Frustrating spins 3/2 on an offset stack of two triangles

All 6 sites have spin s = 3/2. H = Σ J Sᵢ·Sⱼ over 9 bonds:
J = 1 on 1–2, 1–3, 4–6, 5–6
J = −1 on 2–4, 3–5
J = x on 2–3, 3–4, 4–5
As x rises from 0, bound the first point x* at which the ground state's total spin changes.

Bounds are rounded outwards (lower ones down, upper ones up), and the intercepts and slopes of the states' lines are rounded up. Percentages come from the printed bounds.

Write H = A + xB. For x ≤ 0, Lieb–Mattis applies to the sublattices {1,6} and {2,3,4,5}, of spins 2×3/2 = 3 and 4×3/2 = 6, so S = 3. Let E be the lowest energy with S = 3, and F that of the other 9 sectors. Certified diagonalization (<0.1 s) gives, at x = 0:
S | multiplets | energy ≥ | slope ⟨B⟩ ≤
0 | 34 | −11.023 | −4.417
1 | 90 | −12.607 | −1.514
2 | 120 | −14.177 | 2.134
3 | 120 | −15.762 | 6.572
4 | 96 | −13.569 | 6.629
5 | 64 | −10.926 | 6.643
6 | 35 | −7.761 | 6.688
The 3 sectors left out have energy ≥ −4.148.

Split B into solvable pieces, with S(…) summing spins:
  0.5 S₃·S(2,4) ≥ −0.5×(3/2)×(3 + 1) = −3; likewise S₄·S(3,5)
  0.5 S₂·S₃ ≥ −0.5×(3/2)×(3/2 + 1) = −1.875; likewise S₄·S₅
Pairs in several pieces get their full J: 2×0.5 = 1 on 2–3, 3–4 (and pairs equivalent by symmetry). So B ≥ −2×3 − 2×1.875 = −9.75. By Weyl, F ≥ −14.177 − 9.75x while E's state at x = 0 gives E ≤ −15.761 + 6.572x, so x* ≥ 1.584/16.322 ≥ 0.0970.

E and F are concave, so they lie above their chords and below their states' lines ⟨A⟩ + x⟨B⟩. The spin holds while one of E's lines is under F's chords, and has changed once one of F's lines is under E's chords. A coarse scan first finds the spin changed at x = 0.5, so start there.
x = 0.5: E ≥ −12.534 with line −15.631 + 6.196x, and F ≥ −13.576 (S = 1) with line −12.442 − 2.266x.
  −15.761 + 6.572x minus F's chord is −1.584 at 0 and 1.101 at 0.5, so x* ≥ 0.5×1.584/2.685 ≥ 0.294.
  S = 2's line from x = 0, −14.176 + 2.134x, minus E's chord is 1.586 at 0 and −0.575 at 0.5, so x* ≤ 0.5×1.586/2.161 ≤ 0.367.
x = 0.35: E ≥ −13.483 with line −15.728 + 6.418x, and F ≥ −13.535 (S = 2) with line −14.094 + 1.6x.
  −15.728 + 6.418x minus F's chord is −1.551 at 0 and 0.0533 at 0.35, so x* ≥ 0.35×1.551/1.6043 ≥ 0.3383.
  −14.094 + 1.6x minus E's chord is 1.668 at 0 and −0.051 at 0.35, so x* ≤ 0.35×1.668/1.719 ≤ 0.3397.
x = 0.339: E ≥ −13.5529 with line −15.7315 + 6.4269x, and F ≥ −13.552 (S = 2) with line −14.0986 + 1.6127x.
  [0, 0.339] is safe: at worst, at 0.339, −13.5527 < −13.5520.
  −15.7315 + 6.4269x minus F's chord is −0.0007809 at 0.339 and 0.052915 at 0.35, so x* ≥ 0.339 + 0.011×0.0007809/0.0536959 ≥ 0.3391.
  −14.0986 + 1.6127x minus E's chord is 0.0010053 at 0.339 and −0.051155 at 0.35, so x* ≤ 0.339 + 0.011×0.0010053/0.0521603 ≤ 0.3393.

So 0.3391 ≤ x* ≤ 0.3393. The width is 0.059% of the lower end, and Weyl's bound reached 29% of that end. To first order in x, S = 2 would cross at (−14.177 + 15.762)/(6.572 − 2.134) ≈ 0.357. Classical spins start to cant near 0.314. Further diagonalization finds a ground state with S = 2 at x = 0.34; S = 1 at x = 0.5; S = 0 at x = 1; S = 1 at x = 1.5; S = 0 at x = 2, 3, 5 and 10.